Boundary terms in a cluster bound for the Hubbard model with correlated hopping on a two-dimensional net with four-rings, 10-rings and four sites per cell at n = 1

Spin-½ electrons move on an infinite two-dimensional lattice with sites A, B, C and D in each cell. Each cell's bonds, with the far end's cell offset in brackets, are of four types:
  α: A–B, B–C
  β: B–D
  γ: B–D(1,0), D–B(1,0)
  δ: A–C(1,1)
Coordination numbers are 2 for A and C, 5 for B, and 3 for D.

  H = Σ_bonds [−t T_ij + κ(X_ij + X_ji)] + Σ_sites U d_i,

with T_ij = Σ_σ (c†_iσ c_jσ + h.c.), n_i = n_i↑ + n_i↓, d_i = n_i↑ n_i↓ and X_ij = Σ_σ (c†_iσ c_jσ + h.c.) n_i,−σ. Here t = 1, κ = −0.5 and U = 6. There is n = 1 electron per site, and e is the ground-state energy per site.

Take the cluster A00 B00 D00 B10 C11, with sites numbered 1 to 5 in that order. Sites are named by position, so B10 is site B of cell (1,0). Which equalities between the means of equivalent operators raise its lower bound on e most, starting from equal weights?

Bounds are rounded outwards (lower ones down, upper ones up). Gaps and percentages come from the printed numbers.

Averaging a ground state over the lattice's symmetries keeps its energy and gives equivalent terms equal means. The equivalent sites are A ~ C. So if a cluster operator h has the same total coefficient, for each type of term, as one cell of H − μ Σ n_i, then 4e − 4μ = ⟨h⟩, which is at least the lowest level λ of h over all sectors of particle number and Sᶻ. Each bound has its own best μ, and a cluster's means refer to a mixture of the lowest states of h with the right density. The cluster has the bonds α 12, β 23, γ 34, δ 15. Equal weights give
  h = −2(T_12 + T_34) − (T_15 + T_23) + 6(d_1 + d_3 + d_5) + 3(d_2 + d_4) − (X_12 + X_21 + X_34 + X_43) − 0.5(X_15 + X_23 + X_32 + X_51) − μ[(n_1 + n_3 + n_5) + 0.5(n_2 + n_4)],
and e ≥ −2.2571 at μ ≈ 2.80. The largest sector has 100 states. Some of the means that should agree are (uncertified)
  d_1 0.171, d_5 0.028;
  X_15 0.285, X_51 0.257.

Upper bounds come from trial states. Uncorrelated sites, filled at random so as to minimize just the on-site terms, have energy 0. A Hartree–Fock state in a doubled cell (local spins up to 0.39, hardly any net spin) gives e ≤ −0.9562. Separate strips holding 8/9 of the bonds, in matrix-product states of bond dimension 120, give e ≤ −0.9567. A gap is the distance from a lower bound to −0.9567, relative to the energy 0.9567 gained over the uncorrelated sites.

If operators F and G are equivalent in the lattice, a multiple of F − G may be added to h, and the best one forces ⟨F⟩ = ⟨G⟩. For the five types of operator whose means disagree most, among simple ones on up to three orbitals, imposing just the most violated relation gives
  d_1 − d_5, with mean 0.143: e ≥ −2.1912;
  n_5 d_1 − n_1 d_5, with mean 0.137: e ≥ −2.1704;
  X_24 − X_42, with mean 0.082: e ≥ −2.2475;
  X_15 − X_51, with mean 0.028: e ≥ −2.2566;
  n_2 − n_4, with mean 0.014: e ≥ −2.2570.
Each step below makes such trials and keeps the best, reoptimizing all coefficients. An arrow is a translation, and ~ another symmetry.
step | F | G | their sites | ⟨F⟩, ⟨G⟩ before | both after | lower bound | its rise as a share of the starting gap
1 | n_5 d_1 | n_1 d_5 | C11 A00 ~ A00 C11 | 0.150, 0.013 | 0.080 | −2.1704 | 6.7%
2 | n_5 | n_1 | C11 ~ A00 | 1.059, 0.898 | 0.980 | −2.1447 | 2.0%
3 | d_1 | d_5 | A00 ~ C11 | 0.137, 0.092 | 0.128 | −2.1063 | 3.0%
4 | X_24 | X_42 | B00 B10 ~ B10 B00 | 0.056, −0.037 | 0.001 | −2.0948 | 0.9%
5 | n_2 | n_4 | B00 → B10 | 1.063, 1.027 | 1.042 | −2.0939 | 0.1%
6 | n_2 d_4 | n_4 d_2 | B00 B10 ~ B10 B00 | 0.192, 0.182 | 0.187 | −2.0934 | 0.04%

Steps 1, 4 and 6 bring in operators that h did not contain. Rounded to three decimals, the final certificate, at μ = 2.283, adds to h
  −0.078(n_5 d_1 − n_1 d_5) + 2.566(n_5 − n_1) + 5.967(d_1 − d_5) + 0.994(X_24 − X_42) + 0.334(n_2 − n_4) + 0.362(n_2 d_4 − n_4 d_2).
With 0, 1, 2, … electrons the lowest levels are about 0.00, −5.87, −10.41, −14.55, −17.505, −17.506, −17.506, −15.20, −11.30, −4.03, 5.74. The proved minimum gives e ≥ [−17.5060 + 2.283 × 4]/4 = −2.0935. A separate certificate, not shown, has less rounded coefficients, and its own minimum over all particle numbers gives −2.0934.

Optimizing the weights of H's terms imposes 5 relations and gives −2.1044. Whole families add to that:
family | more relations | lower bound | share of that gap closed
+ X_ij | 1 | −2.0934 | 1.0%
+ the families on up to two orbitals together | 3 | −2.0934 | 1.0%
The single family's largest mismatch at the optimized weights is X_24 0.049 against X_42 −0.040.
The family n_i d_j, with two relations, gains next to nothing alone and has no row. The last row took 0.1 s from a warm start, and the six chosen relations reach 100% of its gain over their starting point.

The gap 1.1367 of the best bound splits among the terms of H by the difference of their uncertified means:
term | coefficient per site | mean in the bound | in the best trial state | part of the gap
d_i on A and C | 3 | 0.13546 | 0.09429 | −0.1235
d_i on B | 1.5 | 0.18212 | 0.14221 | −0.0599
d_i on D | 1.5 | 0.15953 | 0.08842 | −0.1067
T_ij on α bonds | −0.5 | 1.54964 | 0.56960 | 0.4900
X_ij on α bonds with i on A and C | −0.25 | 0.76051 | 0.28564 | 0.1187
X_ij on α bonds with i on B | −0.25 | 0.81941 | 0.29806 | 0.1303
T_ij on β bonds | −0.25 | 0.46438 | 0.70756 | −0.0608
X_ij on β bonds with i on B | −0.125 | 0.25796 | 0.36662 | −0.0136
X_ij on β bonds with i on D | −0.125 | 0.23718 | 0.34839 | −0.0139
T_ij on γ bonds | −0.5 | 1.80182 | 0.55395 | 0.6239
X_ij on γ bonds with i on B | −0.25 | 0.95874 | 0.28689 | 0.1680
X_ij on γ bonds with i on D | −0.25 | 0.85942 | 0.27057 | 0.1472
T_ij on δ bonds | −0.25 | 0.82479 | 1.26351 | −0.1097
X_ij on δ bonds | −0.25 | 0.41112 | 0.62550 | −0.0536
These approximate parts add up to 1.1364.

Result: −2.0934 ≤ e ≤ −0.9567, a gap of 119%. The lower bound comes from the separate certificate for step 6.